Local energies of the XXZ chain

Each site n ∈ ℤ has a spin ½, with Pauli matrices Xₙ, Yₙ, Zₙ, and

H = Σₙ [XₙXₙ₊₁ + YₙYₙ₊₁ − 0.5 ZₙZₙ₊₁].

Bound the ground-state energy per site, e, by Barta's inequality with Jastrow functions.

Bounds are rounded outwards (lower ones down, upper ones and ⟨H⟩ up), but a fraction's decimal after ≈ is rounded to the nearest. Gaps come from the printed bounds.

Turning sites 1, 3, … by π about z leaves no positive off-diagonal element. The ground state is then nonnegative, so for any ψ > 0, e is an average of the local energy Hψ/ψ per site over configurations, and at least its minimum.

For ψ = 1 the local energy is −0.5 on the repeated pattern ↑, −1.5 on ↑↓, −7/6 on ↑↑↓ and −1 on ↑↑↑↓, and a search of all patterns finds nothing lower than −1.5.

For ψ = Πₙ u^((1/2) ZₙZₙ₊₁), lowering Zₙ and raising Zₙ₊₁ multiplies ψ by u^(−Zₙ₋₁ + Zₙ₊₂) (with the values before the move).

pattern | local energy | at u = 11/12
↑ | −0.5 | −0.5000
↑↓ | 0.5 − 2u² | −1.1806
↑↑↓ | −7/6 | −1.1667
↑↑↑↓ | −1 | −1.0000
↑↑↓↓ | −u⁻² | −1.1901

Each piece of the local energy depends on at most four consecutive spins, so a configuration is a path through overlapping words, and the lowest is a cycle. The table shows a few, including the lowest from a search of them all, the pattern ↑↑↓↓, so e ≥ −144/121 ≈ −1.1901.

A matrix-product state of bond dimension 32 gives e ≤ −1.098. Each row below optimizes one factor for every product of z components of its type and of even degree. The factors printed above were simplified, so a row of the same type can do better. A gap is the distance to −1.098 as a fraction of |e| ≈ 1.098.

products | factors | e ≥ | gap | some lowest patterns | ⟨H⟩ in ψ | time
pairs, distance ≤ 1 | 1 | −1.187 | 8.1% | ↑↓, ↑↑↓↓ | −1.034 | 0.01 s
pairs, distance ≤ 2 | 2 | −1.187 | 8.1% | ↑↓, ↑↑↓↓ | −1.034 | 0.01 s
pairs, distance ≤ 3 | 3 | −1.137 | 3.6% | ↑↓, ↑↑↓↓, ↑↑↑↓↓↓ | −1.069 | 0.02 s
pairs, distance ≤ 4 | 4 | −1.137 | 3.6% | ↑↓, ↑↑↑↓↓↓, ↑↑↓↑↓↓ | −1.068 | 0.02 s
pairs, distance ≤ 5 | 5 | −1.122 | 2.2% | ↑↓, ↑↑↓↓, ↑↑↑↓↓↓ | −1.082 | 0.05 s
pairs, distance ≤ 6 | 6 | −1.122 | 2.2% | ↑↓, ↑↑↓↓, ↑↑↑↓↓↓ | not computed | 0.1 s
degree ≤ 4, distance ≤ 5 | 15 | −1.120 | 2.0% | ↑↓, ↑↑↓↓, ↑↑↓↑↓↓ | −1.050 | 0.2 s
degree ≤ 4, distance ≤ 6 | 26 | −1.120 | 2.0% | ↑↓, ↑↑↓↓, ↑↑↓↑↓↓ | not computed | 0.6 s

So local energies and that state give −1.120 ≤ e ≤ −1.098. The lower bound comes from the optimized factors of the row “degree ≤ 4, distance ≤ 5”, by a separate certificate that is not printed. For comparison, locally translation-invariant density matrices on seven spins give e ≥ −1.120 (0.5 s).